Sturmian bounds for H₆⁵⁺ as a piece of the body-centred cubic lattice

Nuclei 1–6, each of charge 1, are fixed at (0,0,2), (1,1,1), (2,0,0), (2,0,2), (3,1,1) and (4,2,2), in units of 1.5/√3. An electron in ℝ³, at distances r₁, …, r₆ from them, has H = −½Δ − 1/r₁ − … − 1/r₆ in atomic units. We enclose its ground energy E.

Bounds are rounded outwards (lower ones down, upper ones up), and the ratios Mv/v up for E's lower bound and down for its upper one. Gaps and percentages of −E come from the printed bounds.

The point group is C₁, and no two sites are equivalent. The table gives the distances Rᵢⱼ, the potential of the other charges Zⱼ, and ⟨H⟩ (rounded up) in each nucleus's own 1s orbital. Distances, overlaps and matrices are shown rounded, but used unrounded.
site | to 1 | to 2 | to 3 | to 4 | to 5 | to 6 | Σ Zⱼ/Rᵢⱼ | 1s energy
1 | 0 | 1.5 | 2.45 | 1.73 | 2.87 | 3.87 | 2.26 | −2.61
2 | 1.5 | 0 | 1.5 | 1.5 | 1.73 | 2.87 | 2.93 | −3.12
3 | 2.45 | 1.5 | 0 | 1.73 | 1.5 | 3 | 2.65 | −2.92
4 | 1.73 | 1.5 | 1.73 | 0 | 1.5 | 2.45 | 2.90 | −3.12
5 | 2.87 | 1.73 | 1.5 | 1.5 | 0 | 1.5 | 2.93 | −3.12
6 | 3.87 | 2.87 | 3 | 2.45 | 1.5 | 0 | 2.01 | −2.41
Site 2 gives E ≤ −3.12, and merging all 6 units of charge gives E ≥ −18.

In the inner product of −½Δ + k²/2, k/rᵢ = Σₙ Pᵢₙ/n, where Pᵢₙ projects on the n² Sturmians of shell n about site i (hydrogen orbitals, all with exponent k). So H ≥ −k²/2 exactly when K = Σ ZᵢPᵢₙ/n is at most k (Birman–Schwinger). Past shell N, replacing 1/n by 1/(N+1) raises K and gives a lower bound on E, while replacing it by 0 gives an upper bound. As Σₙ Pᵢₙ = 1, either leaves a finite matrix.

For N = 1, K ≤ 3 + ½Σ ZᵢPᵢ₁, and that sum's nonzero eigenvalues are those of Mᵢⱼ = S(Rᵢⱼ)Zⱼ, with the overlap S(R) = (1+kR)e^(−kR). For a positive v, the top one lies between the least and greatest (Mv)ᵢ/vᵢ (Collatz–Wielandt). At k = 3.6, S(1.5) = 0.029, S(1.73) = 0.014, S(2.45) = 0.0015 and the rest are under 0.0005. Here are M and a v:
M | 1 | 2 | 3 | 4 | 5 | 6 | v | Mv/v
1 | 1 | 0.029 | 0.001 | 0.014 | <0.001 | <0.001 | 1 | 1.045
2 | 0.029 | 1 | 0.029 | 0.029 | 0.014 | <0.001 | 1 | 1.102
3 | 0.001 | 0.029 | 1 | 0.014 | 0.029 | <0.001 | 1 | 1.074
4 | 0.014 | 0.029 | 0.014 | 1 | 0.029 | 0.001 | 1 | 1.088
5 | <0.001 | 0.014 | 0.029 | 0.029 | 1 | 0.029 | 1 | 1.102
6 | <0.001 | <0.001 | <0.001 | 0.001 | 0.029 | 1 | 1 | 1.031
So K ≤ 3 + 1.102/2 ≤ 3.6, and E ≥ −6.48.
For the upper bound, K ≥ Σ ZᵢPᵢ₁. At k = 1.8, S(1.5) = 0.249, S(1.73) = 0.182, S(2.45) = 0.066, S(2.87) = 0.035, S(3) = 0.029 and S(3.87) = 0.0075. Here are M and a v:
M | 1 | 2 | 3 | 4 | 5 | 6 | v | Mv/v
1 | 1 | 0.249 | 0.066 | 0.182 | 0.035 | 0.007 | 16 | 1.810
2 | 0.249 | 1 | 0.249 | 0.249 | 0.182 | 0.035 | 25 | 1.807
3 | 0.066 | 0.249 | 1 | 0.182 | 0.249 | 0.029 | 22 | 1.814
4 | 0.182 | 0.249 | 0.182 | 1 | 0.249 | 0.066 | 24 | 1.826
5 | 0.035 | 0.182 | 0.249 | 0.249 | 1 | 0.249 | 24 | 1.803
6 | 0.007 | 0.035 | 0.029 | 0.066 | 0.249 | 1 | 11 | 1.834
So K reaches 1.803 ≥ 1.8, and E ≤ −1.62.

More shells, with k tuned, give these bounds in interval arithmetic.
N | functions | tail 6/(N+1) | lower | upper | gap/(−E) | time
1 | 6 | 3 | −6.28 | −1.63 | 125% | 30 ms
2 | 30 | 2 | −4.22 | −2.57 | 44% | 20 ms
3 | 84 | 3/2 | −3.85 | −3.23 | 17% | 30 ms
4 | 180 | 6/5 | −3.77 | −3.54 | 6.2% | 60 ms
6 | 546 | 6/7 | −3.733 | −3.700 | 0.89% | 0.3 s
8 | 1224 | 2/3 | −3.727 | −3.713 | 0.38% | 1.4 s
9 | 1710 | 3/5 | −3.7250 | −3.7155 | 0.26% | 2.8 s
From N = 6 to 9 the gap falls like N^−3.1. The upper bound passes site 2's −3.12 by N = 3. An uncertified Ritz calculation in 294 Gaussians gives −3.7215.

A cut only misprices the weight beyond it. Here, uncertified, are the N = 9 trial state's weights ⟨Pᵢₙ⟩ in percent, the Gaussians' ⟨1/rᵢ⟩ = −∂E/∂Zᵢ, and the same derivative of the N = 2 lower bound.
site | n=1 | 2 | 3 | 4 | 5 | 6 | n>6 | ⟨1/rᵢ⟩ | at N=2
1 | 4.0 | 15.0 | 32.1 | 30.8 | 12.3 | 2.8 | 3.0 | 0.562 | 0.870
2 | 26.0 | 38.6 | 27.2 | 6.0 | 0.7 | 0.5 | 1.0 | 0.955 | 1.25
3 | 15.9 | 34.3 | 35.9 | 11.2 | 0.8 | 0.7 | 1.2 | 0.819 | 1.11
4 | 26.0 | 39.8 | 27.5 | 4.7 | 0.7 | 0.4 | 0.9 | 0.960 | 1.21
5 | 22.4 | 34.8 | 30.1 | 9.8 | 1.3 | 0.5 | 1.1 | 0.896 | 1.16
6 | 1.1 | 6.0 | 19.4 | 32.3 | 26.3 | 9.8 | 5.1 | 0.442 | 0.772
So ⟨−½Δ⟩ ≈ −3.722 + 0.562 + 0.955 + 0.819 + 0.960 + 0.896 + 0.442 ≈ 0.91. Cutting only some sites from 6 shells to 2 drops the lower bound from −3.733 to −3.906 for {6} (4.7% of −E), −3.841 for {1} (2.9%), −3.763 for {3} (0.81%), −3.762 for {5} (0.78%), −3.753 for {2} (0.54%) and −3.750 for {4} (0.46%).

Multiplying every length by t, at N = 6, with the nuclear repulsion U ≥ 7.836/t:
t | E | gap/(−E) | E + U at least
0.25 | [−9.206, −9.192] | 0.15% | 22.1
0.5 | [−6.095, −6.077] | 0.30% | 9.57
0.75 | [−4.610, −4.585] | 0.55% | 5.83
1 | [−3.733, −3.700] | 0.89% | 4.10
1.25 | [−3.151, −3.105] | 1.5% | 3.11
1.5 | [−2.737, −2.673] | 2.4% | 2.48
2 | [−2.20, −2.07] | 6.3% | 1.71
E rises with t (Lieb–Simon), so each row's lower bound holds out to the next, starting from −18 at t = 0. That keeps E + U above hydrogen's −0.5 for all t ≤ 2.